Six particles of charge −1 and four of charge 2 in a parabolic dot, at coupling 0.075

In the 3D continuum and in oscillator units, H = Σ (pᵢ² + rᵢ²)/2 + 0.075Σ qᵢqⱼ/rᵢⱼ, with each pair counted once, q = −1 for six particles and q = 2 for four, and no exchange symmetry imposed. Bound the lowest energy E.

Final and intermediate bounds are rounded outwards (lower ones down, upper ones up). Gaps come from the printed numbers.

1. Hall and Post's identity. Σ pᵢ² = ((Σ pᵢ)² + Σ (pᵢ − pⱼ)²)/10, and the same holds for positions. A pair has r = rᵢⱼ, −i∇ = (pᵢ − pⱼ)/2 and g = 5qᵢqⱼ times the coupling. H is the centre of mass, at 3/2, plus 1/5 of a sum over pairs of h = −∇² + r²/4 + g/r, with g = 0.375 for 15 −− pairs, 1.5 for six ++ pairs and −0.75 for 24 +− pairs. Replacing each h by its lowest level bounds E from below. That is an s level, so only s levels count here. At g = 0 the first two are 3/2 and 7/2. In the first, ⟨1/r⟩ = √(2/π), which is between 0.79788 and 0.79789, ⟨r⟩ is twice that, and 1/r has the variance 1 − 2/π < 0.3634.

2. Shared kinetic energy and Bazley. An attraction can take a share t of the kinetic energy, which makes a hydrogen atom at −g²/(4t) and leaves an oscillator scaled by √(1 − t). By Cauchy–Schwarz, a repulsion lifts the lowest level by at least g/⟨r⟩, up to the next s level (Bazley).
g = 0.375: h ≥ 1.5 + min(0.375/(2·0.79789), 2) ≥ 1.7349
g = 1.5: h ≥ 1.5 + min(1.5/(2·0.79789), 2) ≥ 2.4399
g = −0.75: h ≥ 1.5·√0.6 − 0.75²/(4·0.4) ≥ 0.8103
So E ≥ 3/2 + 3·1.7349 + 1.2·2.4399 + 4.8·0.8103 ≥ 13.522.

3. Temple's inequality. In the ground state at g = 0, h has the mean 3/2 + g√(2/π) and the variance g²(1 − 2/π). If the mean is below the second s level, the lowest is at least mean − variance/(second − mean). A repulsion only raises levels, and for an attraction, Weyl's inequality bounds the second s level by the oscillator's second plus the atom's first.
g = 0.375: the second s level is at least 3.5, and the mean is between 1.7992 and 1.7993, so h ≥ 1.7992 − 0.3634·0.375²/(3.5 − 1.7993) ≥ 1.7691.
g = 1.5: the second s level is at least 3.5, and the mean is between 2.6968 and 2.6969, so h ≥ 2.6968 − 0.3634·1.5²/(3.5 − 2.6969) ≥ 1.6786, and step 2's value stays.
g = −0.75: the second s level is at least 3.5·√0.74 − 0.75²/(4·0.26) ≥ 2.469, and the mean is between 0.9015 and 0.9016, so h ≥ 0.9015 − 0.3634·0.75²/(2.469 − 0.9016) ≥ 0.7710, and step 2's value stays.
So E ≥ 3/2 + 3·1.7691 + 1.2·2.4399 + 4.8·0.8103 ≥ 13.624.

4. A squeezed Gaussian. Any state's mean energy bounds E from above. Take the ground state without charges, and multiply the variance of each relative (Jacobi) mode by some u, which makes its energy 0.75(u + 1/u). A pair whose variance is multiplied by s has ⟨1/r⟩ = √(2/π)/√s. A like pair has its group's factor. The variance of a +− pair comes from each particle's offset from its group's centre, with the share (n − 1)/(2n) for a group of n, and the rest from the centres' separation. Take u = 0.98 for the five modes within the negative charges, 1.03 for the three modes within the positive charges and 0.8 for the motion of one sign against the other. A +− pair's variance is then multiplied by (5/12)·0.98 + (3/8)·1.03 + (5/24)·0.8 = 0.96125.
The relative oscillators give 0.75·(5·(0.98 + 1/0.98) + 3·(1.03 + 1/1.03) + 0.8 + 1/0.8) ≤ 13.5410, and the charges 0.075·√(2/π)·(15/√0.98 + 24/√1.03 − 48/√0.96125) ≤ −0.6078. So E ≤ 3/2 + 13.5410 − 0.6078 ≤ 14.434.

Result: 13.624 ≤ E ≤ 14.434. Relative to the attraction in the free ground state, 24·0.15·√(2/π) ≈ 2.87, the gaps are 31.8% (shared kinetic energy and Bazley) and 28.2% (Temple). So the charges lower the energy from 15.

Second case. H = Σ (pᵢ² + rᵢ²)/2 + 0.1Σ qᵢqⱼ/rᵢⱼ, with each pair counted once, q = −1 for six particles and q = 2 for four, and no exchange symmetry imposed.

1. Hall and Post's identity. H is the centre of mass, at 3/2, plus 1/5 of a sum over pairs of h = −∇² + r²/4 + g/r, with g = 0.5 for 15 −− pairs, 2 for six ++ pairs and −1 for 24 +− pairs.

2. Shared kinetic energy and Bazley.
g = 0.5: h ≥ 1.5 + min(0.5/(2·0.79789), 2) ≥ 1.8133
g = 2: h ≥ 1.5 + min(2/(2·0.79789), 2) ≥ 2.7533
g = −1: h ≥ 1.5·√0.5 − 1²/(4·0.5) ≥ 0.5606
So E ≥ 3/2 + 3·1.8133 + 1.2·2.7533 + 4.8·0.5606 ≥ 12.934.

3. Temple's inequality.
g = 0.5: the second s level is at least 3.5, and the mean is between 1.8989 and 1.8990, so h ≥ 1.8989 − 0.3634·0.5²/(3.5 − 1.8990) ≥ 1.8421.
g = 2: the second s level is at least 3.5, and the mean is between 3.0957 and 3.0958, so h ≥ 3.0957 − 0.3634·2²/(3.5 − 3.0958) ≥ −0.5006, and step 2's value stays.
g = −1: the second s level is at least 3.5·√0.66 − 1²/(4·0.34) ≥ 2.108, and the mean is between 0.7021 and 0.7022, so h ≥ 0.7021 − 0.3634·1²/(2.108 − 0.7022) ≥ 0.4435, and step 2's value stays.
So E ≥ 3/2 + 3·1.8421 + 1.2·2.7533 + 4.8·0.5606 ≥ 13.021.

4. A squeezed Gaussian. Take u = 0.97 for the five modes within the negative charges, 1.03 for the three modes within the positive charges and 0.8 for the motion of one sign against the other. A +− pair's variance is then multiplied by (5/12)·0.97 + (3/8)·1.03 + (5/24)·0.8 = 2297/2400.
The relative oscillators give 0.75·(5·(0.97 + 1/0.97) + 3·(1.03 + 1/1.03) + 0.8 + 1/0.8) ≤ 13.5430, and the charges 0.1·√(2/π)·(15/√0.97 + 24/√1.03 − 48/√(2297/2400)) ≤ −0.8127. So E ≤ 3/2 + 13.5430 − 0.8127 ≤ 14.231.

Result: 13.021 ≤ E ≤ 14.231. Relative to the attraction in the free ground state, 24·0.2·√(2/π) ≈ 3.83, the gaps are 33.9% (shared kinetic energy and Bazley) and 31.6% (Temple). So the charges lower the energy from 15.

Third case. H = Σ (pᵢ² + rᵢ²)/2 + 0.14Σ qᵢqⱼ/rᵢⱼ, with each pair counted once, q = −1 for six particles and q = 2 for four, and no exchange symmetry imposed.

1. Hall and Post's identity. H is the centre of mass, at 3/2, plus 1/5 of a sum over pairs of h = −∇² + r²/4 + g/r, with g = 0.7 for 15 −− pairs, 2.8 for six ++ pairs and −1.4 for 24 +− pairs.

2. Shared kinetic energy and Bazley.
g = 0.7: h ≥ 1.5 + min(0.7/(2·0.79789), 2) ≥ 1.9386
g = 2.8: h ≥ 1.5 + min(2.8/(2·0.79789), 2) ≥ 3.2546
g = −1.4: h ≥ 1.5·√0.4 − 1.4²/(4·0.6) ≥ 0.1320
So E ≥ 3/2 + 3·1.9386 + 1.2·3.2546 + 4.8·0.1320 ≥ 11.854.

3. Temple's inequality.
g = 0.7: the second s level is at least 3.5, and the mean is between 2.0585 and 2.0586, so h ≥ 2.0585 − 0.3634·0.7²/(3.5 − 2.0586) ≥ 1.9349, and step 2's value stays.
g = 2.8: the second s level is at least 3.5, and the mean is between 3.7340 and 3.7341, which is too weak for Temple's inequality, so step 2's value stays.
g = −1.4: the second s level is at least 3.5·√0.55 − 1.4²/(4·0.45) ≥ 1.506, and the mean is between 0.3829 and 0.3830, so h ≥ 0.3829 − 0.3634·1.4²/(1.506 − 0.3830) ≥ −0.2514, and step 2's value stays.
So Temple's inequality gains nothing here.

4. A squeezed Gaussian. Take u = 0.96 for the five modes within the negative charges, 1.04 for the three modes within the positive charges and 0.74 for the motion of one sign against the other. A +− pair's variance is then multiplied by (5/12)·0.96 + (3/8)·1.04 + (5/24)·0.74 = 1133/1200.
The relative oscillators give 0.75·(5·(0.96 + 1/0.96) + 3·(1.04 + 1/1.04) + 0.74 + 1/0.74) ≤ 13.5783, and the charges 0.14·√(2/π)·(15/√0.96 + 24/√1.04 − 48/√(1133/1200)) ≤ −1.1791. So E ≤ 3/2 + 13.5783 − 1.1791 ≤ 13.900.

Result: 11.854 ≤ E ≤ 13.900. The gap is 38.2% of the attraction in the free ground state, 24·0.28·√(2/π) ≈ 5.36. So the charges lower the energy from 15.